Charge transfer with three strictly correlated electrons on 8 sites of a square lattice

A finite lattice model has three electrons, at most one per site. The sites are A (0,0), B (1,0), C (2,0), D (1,1), E (2,1), F (0,2), G (1,2), H (2,2):

  A B C
    D E
  F G H

The Coulomb pair energy 36/r is rounded to w = 36, 25, 18, 16, 13 at squared distances r² = 1, 2, 4, 5, 8. For 0 ≤ x ≤ 0.65 the mean occupations are ρ = A 0.45, B 0.1 + x, C x, D 0.4, E 0.25, F 0.85 − x, G 0.65 − x, H 0.3. A plan is a mixture of configurations (lists of occupied sites) with these means, and V(x) is the least mean repulsion of any plan.

The pair energies are
   B  C  D  E  F  G  H
A 36 18 25 16 18 16 13
B    36 36 25 16 18 16
C       25 36 13 16 18
D          36 25 36 25
E             16 25 36
F                36 18
G                   36

Lower bounds. For a potential u on the sites, let c be the least of repulsion minus summed u over the 56 configurations. Averaging over a plan gives V(x) ≥ c + Σ u_i ρ_i(x), a line of slope u_B + u_C − u_F − u_G. Each u below is optimal at the stated x, and a configuration that attains c is in brackets.
1. At x = 0, u = (5, 5, 0, 32, 12, 25, 34, 5) has c = 68 − 62 = 6 (ADF) and Σuρ = 63.4 − 54x, so V ≥ 69.4 − 54x.
2. At x = 0.65, u = (20, 49, 25, 32, 17, 0, 5, 5) has c = 77 − 86 = −9 (ABE) and Σuρ = 35.7 + 69x, so V ≥ 26.7 + 69x.
3. Lines 1 and 2 cross at x ≈ 0.35, where u = (3, 14, 0, 27, 7, 3, 14, 0) has c = 50 − 17 = 33 (ACG) and Σuρ = 26.95 − 3x, so V ≥ 59.95 − 3x.
4. Lines 1 and 3 cross at x ≈ 0.19, where u = (5, 9, 0, 27, 7, 16, 25, 5) has c = 50 − 30 = 20 (ACG) and Σuρ = 47.05 − 32x, so V ≥ 67.05 − 32x.
5. Lines 2 and 3 cross at x ≈ 0.46, where u = (15, 35, 19, 27, 15, 0, 9, 8) has c = 65 − 58 = 7 (ABH) and Σuρ = 33.05 + 45x, so V ≥ 40.05 + 45x.
6. Lines 1 and 4 cross at x ≈ 0.11, where u = (5, 5, 0, 25, 7, 20, 27, 5) has c = 50 − 32 = 18 (ACG) and Σuρ = 50.55 − 42x, so V ≥ 68.55 − 42x.
7. Lines 3 and 4 cross at x ≈ 0.24, where u = (5, 14, 0, 27, 7, 11, 20, 0) has c = 50 − 25 = 25 (ACG) and Σuρ = 38.55 − 17x, so V ≥ 63.55 − 17x.
8. Lines 3 and 5 cross at x ≈ 0.41, where u = (5, 19, 5, 27, 7, 0, 9, 0) has c = 68 − 37 = 31 (ACD) and Σuρ = 22.55 + 15x, so V ≥ 53.55 + 15x.
9. Lines 2 and 5 cross at x ≈ 0.56, where u = (15, 39, 20, 27, 12, 0, 5, 5) has c = 65 − 59 = 6 (ABH) and Σuρ = 29.2 + 54x, so V ≥ 35.2 + 54x.
10. Lines 1 and 6 cross at x ≈ 0.07, where u = (5, 5, 0, 30, 12, 25, 32, 5) has c = 68 − 60 = 8 (ADF) and Σuρ = 61.3 − 52x, so V ≥ 69.3 − 52x.
11. Lines 4 and 6 cross at x = 0.15, where u = (5, 7, 0, 25, 7, 18, 25, 5) has c = 50 − 30 = 20 (ACG) and Σuρ = 47.75 − 36x, so V ≥ 67.75 − 36x.
12. Lines 3 and 7 cross at x ≈ 0.26, where u = (5, 14, 0, 27, 7, 5, 14, 0) has c = 50 − 19 = 31 (ACG) and Σuρ = 29.55 − 5x, so V ≥ 60.55 − 5x.
13. Lines 3 and 8 cross at x ≈ 0.36, where u = (3, 17, 3, 27, 7, 0, 11, 0) has c = 50 − 17 = 33 (ACG) and Σuρ = 22.75 + 9x, so V ≥ 55.75 + 9x.
14. Lines 5 and 9 cross at x ≈ 0.54, where u = (15, 36, 20, 27, 15, 0, 8, 8) has c = 65 − 59 = 6 (ABH) and Σuρ = 32.5 + 48x, so V ≥ 38.5 + 48x.

Upper bounds. At both ends, and wherever the highest line changes, a plan attains it:
x = 0: 0.3 DFH + 0.25 AFG + 0.15 AEG + 0.1 BFG + 0.1 EFG + 0.05 ADF + 0.05 DFG costs 0.3·68 + 0.25·70 + 0.15·57 + 0.1·70 + 0.1·77 + 0.05·68 + 0.05·97 = 69.4.
Lines 1 and 10, x = 0.1/2 = 0.05: 0.3 DFH + 0.2 AEG + 0.15 AFG + 0.15 BFG + 0.1 ADF + 0.05 CFG + 0.05 EFG costs 0.3·68 + 0.2·57 + 0.15·70 + 0.15·70 + 0.1·68 + 0.05·65 + 0.05·77 = 66.7.
Lines 10 and 6, x = 0.75/10 = 0.075: 0.3 DFH + 0.225 AEG + 0.175 BFG + 0.1 ADF + 0.1 AFG + 0.075 CFG + 0.025 AEF costs 0.3·68 + 0.225·57 + 0.175·70 + 0.1·68 + 0.1·70 + 0.075·65 + 0.025·50 = 65.4.
Lines 6 and 11, x = 0.8/6 = 2/15: 0.3 DFH + 7/30 BFG + 1/6 AEG + 7/60 ACG + 1/12 ADF + 1/12 AEF + 1/60 CDF costs 0.3·68 + (7/30)·70 + (1/6)·57 + (7/60)·50 + (1/12)·68 + (1/12)·50 + (1/60)·63 = 62.95.
Lines 11 and 4, x = 0.7/4 = 0.175: 0.25 AEG + 0.175 DFH + 0.15 BFG + 0.125 ADF + 0.125 BFH + 0.1 CDF + 0.075 ACG costs 0.25·57 + 0.175·68 + 0.15·70 + 0.125·68 + 0.125·50 + 0.1·63 + 0.075·50 = 61.45.
Lines 4 and 7, x = 3.5/15 = 7/30: 0.3 BFH + 0.25 AEG + 13/60 CDF + 7/60 ADG + 1/15 ADF + 1/30 BFG + 1/60 ACG costs 0.3·50 + 0.25·57 + (13/60)·63 + (7/60)·77 + (1/15)·68 + (1/30)·70 + (1/60)·50 = 715/12.
Lines 7 and 12, x = 3/12 = 0.25: 0.3 BFH + 0.25 AEG + 0.2 CDF + 0.1 ADG + 0.05 ACG + 0.05 ADF + 0.05 BDF costs 0.3·50 + 0.25·57 + 0.2·63 + 0.1·77 + 0.05·50 + 0.05·68 + 0.05·77 = 59.3.
Lines 12 and 3, x = 0.6/2 = 0.3: 0.2 AEG + 0.2 BFH + 0.15 ACG + 0.15 BDF + 0.15 CDF + 0.1 ADH + 0.05 BEF costs 0.2·57 + 0.2·50 + 0.15·50 + 0.15·77 + 0.15·63 + 0.1·63 + 0.05·57 = 59.05.
Lines 3 and 13, x = 4.2/12 = 0.35: 0.25 ACG + 0.2 ADH + 0.2 BEF + 0.1 BDF + 0.1 BFH + 0.1 CDF + 0.05 BEG costs 0.25·50 + 0.2·63 + 0.2·57 + 0.1·77 + 0.1·50 + 0.1·63 + 0.05·68 = 58.9.
Lines 13 and 8, x = 2.2/6 = 11/30: 17/60 ACG + 0.25 BEF + 1/6 ADH + 1/12 BDF + 1/12 CDF + 1/15 BDH + 1/15 BFH costs (17/60)·50 + 0.25·57 + (1/6)·63 + (1/12)·77 + (1/12)·63 + (1/15)·77 + (1/15)·50 = 59.05.
Lines 8 and 5, x = 13.5/30 = 0.45: 0.25 ACD + 0.25 BEF + 0.2 ACG + 0.15 BDH + 0.15 BFH costs 0.25·68 + 0.25·57 + 0.2·50 + 0.15·77 + 0.15·50 = 60.3.
Lines 5 and 14, x = 1.55/3 = 31/60: 19/60 ACD + 0.25 BEF + 2/15 BCG + 1/12 BDH + 1/12 BFH + 1/15 ABH + 1/15 ACH costs (19/60)·68 + 0.25·57 + (2/15)·70 + (1/12)·77 + (1/12)·50 + (1/15)·65 + (1/15)·49 = 63.3.
Lines 14 and 9, x = 3.3/6 = 0.55: 0.35 ACD + 0.25 BEF + 0.1 ABH + 0.1 BCG + 0.1 BCH + 0.05 BDH + 0.05 BFH costs 0.35·68 + 0.25·57 + 0.1·65 + 0.1·70 + 0.1·70 + 0.05·77 + 0.05·50 = 64.9.
Lines 9 and 2, x = 8.5/15 = 17/30: 1/3 ACD + 0.25 BEF + 7/60 ABH + 7/60 BCH + 1/12 BCG + 1/15 BDH + 1/30 BCF costs (1/3)·68 + 0.25·57 + (7/60)·65 + (7/60)·70 + (1/12)·70 + (1/15)·77 + (1/30)·65 = 65.8.
x = 0.65: 0.25 ACD + 0.2 BCH + 0.15 BCD + 0.15 BEF + 0.1 ABE + 0.1 ABH + 0.05 BCF costs 0.25·68 + 0.2·70 + 0.15·97 + 0.15·57 + 0.1·77 + 0.1·65 + 0.05·65 = 71.55.
Mixing neighbouring plans attains it in between, so V is exact throughout. Its greatest sag below its end-to-end chord is 11.66, and relative to that the largest gap was 71% with 2 lines, 19% with 3 or 4, 9.1% with 5 to 7, 1.3% with 8, 0.86% with 9 or 10, 0.74% with 11 and 0.57% with 12 or 13.

At a kink two potentials are optimal, so their difference stops a combination of counts n from fluctuating:
x | slope | in every optimal plan
0.05 | −54 → −52 | n(DG) = 1
0.075 | −52 → −42 | n(ABCH) = 1
2/15 | −42 → −36 | n(B) − n(FG) = −1
0.175 | −36 → −32 | n(BD) − n(F) = 0
7/30 | −32 → −17 | n(B) − n(FGH) = −1
0.25 | −17 → −5 | n(FG) = 1
0.3 | −5 → −3 | n(AF) = 1
0.35 | −3 → 9 | n(BC) − n(FG) = 0
11/30 | 9 → 15 | n(ABC) − n(G) = 1
0.45 | 15 → 45 | 8n(B) + 7n(C) + 5n(A) + 4n(EH) = 12, and also n(AB) = 1
31/60 | 45 → 48 | n(BC) − n(G) = 1
0.55 | 48 → 54 | n(B) − n(EGH) = 0
17/30 | 54 → 69 | n(B) − n(FGH) = 0
For any bias b between 15 and 45, V(x) − bx is least at x = 0.45.